Onsager's bound for 112 line charges in a round harmonic trap

112 classical line charges (or point vortices) move in a plane: 50 of kind A (charge q = 1, stiffness s = 1), 12 of kind B (charge q = 1, stiffness s = 2) and 50 of kind C (charge q = 1, stiffness s = 4). A pair at distance r has the energy −qq′ ln r, and the trap gives each particle qsρ²/2, where ρ is its distance from the centre. Enclose the lowest energy E₀.

Bounds are rounded outwards (lower ones down, upper ones up). Percentage gaps come from the printed bounds.

Onsager's idea is to smear each charge over a disc of radius a. By Newton's theorem that can only lower the repulsions, and it adds the self-energy q²(1/8 − ½ ln a). The result is a charged fluid, whose energy is convex in its density, so it can't lie below the fluid's equilibrium.

The fluid. A layer that encloses the charge y balances at ρ² = y/s, and adds (y/2)(1 − ln(y/s)) per unit charge, whose integral is y²(3/8 − ¼ ln(y/s)). Stiffer kinds lie inside, with empty gaps between them.
kind | y | ρ | energy
C | 0 to 50 | 0 to 3.536 | −641.08
B | 50 to 62 | 5 to 5.568 | −784.26
A | 62 to 112 | 7.874 to 10.583 | −7568.54
The total is −8993.88.

Smearing also raises a particle's trap energy by (1/4)qsa². The two costs are least at a² = q/s, when the disc has the fluid's density, and then total q²(3/8 − ½ ln a). The table uses the unrounded a.
kind | a | cost each | cost in all
A | 1 | 0.375 | 18.75
B | 0.7071 | 0.54829 | 6.58
C | 0.5 | 0.72157 | 36.08
Subtracting 61.41 gives E₀ ≥ −9055.29.

The best of 238 numerical descents gives −9055.29 ≤ E₀ ≤ −9051.87. Its particles lie at these ρ:
kind | fluid | crystal | 2a | median distance to the nearest particle of any kind
A | 7.87–10.58 | 25 at 8.64–8.66, 25 at 9.91 | 2.00 | 1.71
B | 5.00–5.57 | 12 at 5.27 | 1.41 | 2.18
C | 0.00–3.54 | 4 at 0.61–0.64, 10 at 1.38–1.54, 15 at 2.24–2.39, 21 at 3.08–3.14 | 1.00 | 0.87

Overlapping discs account for 2.8% of the gap (uncertified, from unrounded values): 50 AA pairs within 2.00, the closest at 1.71 (1.8%) and 93 CC pairs within 1.00, the closest at 0.85 (1.0%). The rest is the smeared crystal's energy above the fluid's. Relative to Σq² = 112, the gap is 3.1%. Other shapes, each at its best size, do no better:
smearing | lower bound | gap
hollow rings | −9060.70 | 7.9%
Gaussian clouds | −9057.46 | 5.0%
discs of one radius, 0.639 | −9060.94 | 8.1%